Replacing the long-range repulsion in a C₁₁H₁₁ radical with one square by a short-range lower bound

The molecule is C₁₁H₁₁, with the SMILES [CH2]C=C1C=C(C=C)C1=CC=C. Its 11 carbons, numbered in that order, have one π orbital each, and the 11 bonds are 1–2–…–7, 8–9–10–11, 3–8 and 5–8. The Hamiltonian is H = −t Σ hᵢⱼ + U Σ nᵢ↑nᵢ↓ + Σ Vᵢⱼ(nᵢ − 1)(nⱼ − 1), where hᵢⱼ = Σσ (c†ᵢσ cⱼσ + h.c.) hops along a bond. Here t = 2.4 eV and U = 11.26 eV. The geometry is idealized as flat, with bonds of 1.4 Å, regular rings, radial bonds from the rings and 120° angles in the chains; 1–2–3–8, 8–5–6–7, 3–8–9–10 and 8–9–10–11 are trans. The last sum has each pair of atoms once. At r Å apart, Vᵢⱼ is Ohno's form U/√(1 + (Ur/14.4)²) rounded to 0.01 eV, which at the shortest distances gives 7.59 eV at 1.40 Å, 6.11 eV at 1.98 Å and 5.25 eV at 2.425 Å.

E₀ is the lowest energy of this finite Pariser–Parr–Pople model with 11 π electrons. How much of the repulsion can a short-range model keep, while staying below it as an operator?

Bounds are rounded outwards (lower ones down, upper ones up), and the uniform repulsion W is rounded down. Errors come from the printed numbers.

Up to one-body terms the repulsion is ½Σᵢⱼ Vᵢⱼnᵢnⱼ, with Vᵢᵢ = U. Some of its rows are:
atom 1: 11.26, 7.59, 5.25, 4.30, 3.24, 2.50, 2.28, 3.60, 2.93, 2.32, 1.98
atom 2: 7.59, 11.26, 7.59, 4.99, 3.98, 2.91, 2.50, 4.99, 3.98, 2.93, 2.44
atom 3: 5.25, 7.59, 11.26, 7.59, 6.11, 3.98, 3.24, 7.59, 4.99, 3.60, 2.79
atom 4: 4.30, 4.99, 7.59, 11.26, 7.59, 4.99, 4.30, 6.11, 3.98, 3.24, 2.50
atom 5: 3.24, 3.98, 6.11, 7.59, 11.26, 7.59, 5.25, 7.59, 4.99, 4.30, 3.08
atom 6: 2.50, 2.91, 3.98, 4.99, 7.59, 11.26, 7.59, 4.99, 3.98, 4.06, 2.99

Put xᵢ = nᵢ − 1, so that Σxᵢ = 0; all eigenvalues below are on such neutral vectors. If V − W is positive semidefinite on them, dropping ½x·(V − W)x can only lower the energy. This is Onsager's argument, and it leaves the repulsion W and a one-body potential. The simpler model's ground state, tried in the full H, also gives an upper bound. A uniform on-site W can be as large as V's least eigenvalue, 1.655 eV, whose charge pattern is (0.09, −0.23, 0.46, −0.33, 0.47, −0.21, 0.08, −0.52, 0.26, −0.09, 0.02). With W = 1.65 eV, the dropped term's mean in H's numerical ground state is spread over V's eigenvectors as follows.

eigenvalue v | ⟨x²⟩ along it | ½(v − 1.65)⟨x²⟩
1.655 | 0.6328 | 0.002
2.409 | 0.5791 | 0.220
2.549 | 0.6045 | 0.272
3.379 | 0.5317 | 0.460
4.027 | 0.4737 | 0.563
4.766 | 0.3938 | 0.614
6.306 | 0.2461 | 0.573
10.391 | 0.1474 | 0.644
14.891 | 0.0696 | 0.461
16.756 | 0.0637 | 0.481

A small semidefinite program then chooses, for each of three ranges, a W that is positive semidefinite on neutral vectors and makes that mean nearly least, and V − W ⪰ 0 is checked exactly after rounding. The table has each entry where some W isn't 0.

atom or pair | V | W on-site | W up to one bond | W up to two bonds
1 | 11.26 | 5.07 | 6.67 | 7.20
2 | 11.26 | 1.10 | 5.03 | 5.43
3 | 11.26 | 1.42 | 3.43 | 6.48
4 | 11.26 | 1.89 | 4.64 | 5.36
5 | 11.26 | 1.33 | 3.22 | 5.57
6 | 11.26 | 1.43 | 5.44 | 5.51
7 | 11.26 | 4.74 | 6.63 | 7.01
8 | 11.26 | 0.90 | 3.08 | 5.89
9 | 11.26 | 3.25 | 4.29 | 6.67
10 | 11.26 | 1.25 | 3.82 | 6.35
11 | 11.26 | 5.21 | 6.29 | 7.96
1–2 | 7.59 | 0 | 2.39 | 2.87
2–3 | 7.59 | 0 | 1.17 | 2.65
3–4 | 7.59 | 0 | 1.03 | 2.61
3–8 | 7.59 | 0 | 0.60 | 2.79
4–5 | 7.59 | 0 | 0.91 | 2.36
5–6 | 7.59 | 0 | 1.32 | 2.15
5–8 | 7.59 | 0 | 0.47 | 2.46
6–7 | 7.59 | 0 | 2.61 | 2.84
8–9 | 7.59 | 0 | 1.20 | 2.66
9–10 | 7.59 | 0 | 0.91 | 3.28
10–11 | 7.59 | 0 | 1.65 | 3.73
1–3 | 5.25 | 0 | 0 | 1.24
2–4 | 4.99 | 0 | 0 | 0.02
2–8 | 4.99 | 0 | 0 | 0.43
3–5 | 6.11 | 0 | 0 | 1.43
3–9 | 4.99 | 0 | 0 | 0.75
4–6 | 4.99 | 0 | 0 | 0.11
4–8 | 6.11 | 0 | 0 | 1.38
5–7 | 5.25 | 0 | 0 | 0.95
5–9 | 4.99 | 0 | 0 | 0.45
6–8 | 4.99 | 0 | 0 | 0.39
8–10 | 5.25 | 0 | 0 | 0.59
9–11 | 5.25 | 0 | 0 | 1.94

Each interacting model's energy is certified by Barta's inequality in Lieb's cone of spin-reflection-positive states, in about 3.9 s. The best determinant found gives −21.038 eV, which is 1.494 eV above the last row's upper bound. Errors are measured from that bound, as shares of this correlation energy.

W | largest eigenvalue of V − W | dropped term's mean in H's state | Σ⟨nᵢ↑nᵢ↓⟩ in the simpler model | E₀ ≥ | E₀ ≤ | lower bound's error
none (Hartree) | 16.76 | 7.376 | 2.69 | −31.898 | −20.154 | 627%
uniform on-site | 15.11 | 4.290 | 2.37 | −27.725 | −21.320 | 348%
on-site | 14.09 | 2.938 | 2.17 | −26.089 | −21.692 | 238%
up to one bond | 9.79 | 1.281 | 2.02 | −23.963 | −22.351 | 96%
up to two bonds | 5.63 | 0.644 | 1.94 | −23.216 | −22.488 | 46%
all of V | 0.00 | 0.000 | 1.87 | −22.533 | −22.532 | –

Cutting V off in the fluctuations x, while keeping the one-body potential, isn't safe. Taking U alone or U and the bonds' Vᵢⱼ as W leaves least eigenvalues of −9.61 and −10.32 eV in V − W, and gives energies of about −13.090 and −30.687 eV, the first of which is above E₀.